The one-dimensional exponential model of He

Two electrons on a continuous line repel by w(r) = exp(−r/2), in atomic units. A nucleus of charge 2 attracts each with v(x) = −2 exp(−|x|/2). E is the lowest singlet, and E′ the lowest triplet.

Bounds, including those on v, orbital energies and Onsager's cost, are rounded outwards (lower ones down, upper ones up). Gaps and the percentage recovered come from the printed numbers.

Cutting the line at ±13 with Neumann conditions can only lower E, and v ≥ −0.004 outside. With one or two electrons out there, their repulsion dropped and the rest bounded as below, the energy is at least −1.306 − 0.004 = −1.310 or −2 × 0.004 = −0.008. So a lower bound for |x| < 13 holds on the whole line, up to −1.310.

At the nucleus, v(0) = −2. Inside the cuts, orbitals 1 to 7 have energies of at least −1.306, −0.591, −0.280, −0.091, −0.018, 0.012, 0.056. Dropping w gives E ≥ −2 × 1.306 = −2.612.

Onsager: w is positive definite, so the two electrons with countercharge 1.3 at 0 have energy ≥ 0, self-terms included. In place of their repulsion, v becomes −0.7 exp(−|x|/2), at a cost of ½(2 + 1.3²)w(0) ≤ 1.845. The new levels inside the cuts give E ≥ −2 × 0.378 − 1.845 = −2.601, recovering 2% of w's effect (about 0.642).

A preliminary trial state gives E ≤ −1.96. Bazley's inequality w ≥ P[P(w + c)⁻¹P]⁻¹P − c holds for any projection P and shift c > 0. If P keeps the orbital products with energy under the cutoff −1.96 + c, all others stay at or above −1.96, and a finite matrix gives the bound. For the orbitals (1,1) alone, ⟨w⟩ ≈ 0.670 would become 1/1.544 − 0.05 ≈ 0.598 at c = 0.05. The cutoff −1.91 keeps one singlet and gives −2.013. The best trial state's main configurations in the first eight orbitals have these uncertified weights.
orbitals | energy | in that matrix's lowest state | in the best trial state (hard-wall orbitals)
(1,1) | −2 × 1.306 = −2.612 | 1.0000 | 0.9693
(1,3) | −1.306 − 0.280 = −1.586 | left out | 0.0198
(2,2) | −2 × 0.591 = −1.182 | left out | 0.0069
(1,5) | −1.306 − 0.018 = −1.324 | left out | 0.0010
(1,7) | −1.306 + 0.056 = −1.250 | left out | 0.0007
(2,4) | −0.591 − 0.091 = −0.682 | left out | 0.0005
all others | – | under 0.0005 | 0.0018

Rayleigh–Ritz with walls at ±13 gives upper bounds, and gaps are relative to w's effect, 0.642.
c | cutoff | Neumann states | lower | upper | gap | time
0.05 | −1.91 | 1 | −2.013 | −1.939 | 12% | 40 ms
0.5 | −1.46 | 3 | −1.980 | −1.954 | 4.0% | 40 ms
1 | −0.96 | 10 | −1.9734 | −1.9663 | 1.1% | 40 ms
2 | 0.04 | 41 | −1.9711 | −1.9688 | 0.36% | 50 ms
3 | 1.04 | 101 | −1.97060 | −1.96963 | 0.15% | 60 ms
7 | 5.04 | 328 | −1.97027 | −1.97010 | 0.026% | 0.17 s
20 | 18.04 | 1046 | −1.970208 | −1.970190 | 0.0028% | 1.7 s
At the fixed cutoff 5.04, c = 0.35 gives −1.971317, c = 3.5 gives −1.970397, c = 7 gives −1.970265 and c = 7.7 gives only the omitted states' 5.04 − 7.7 = −2.66. Altogether −1.970208 ≤ E ≤ −1.970190.

The same method encloses the other state.
state | bound without w (inside the cuts) | main orbitals and weight | lower | upper | minus E
lowest triplet | −1.897 | (1,2), 94% | −1.546742 | −1.546721 | [0.423448, 0.423487]

Heavier nuclei give:
nuclear charge | E | E′ − E
3 | [−3.45373, −3.45362] | [0.72028, 0.72041]
4 | [−5.00385, −5.00378] | [0.98707, 0.98716]
6 | [−8.21480, −8.21470] | [1.46340, 1.46353]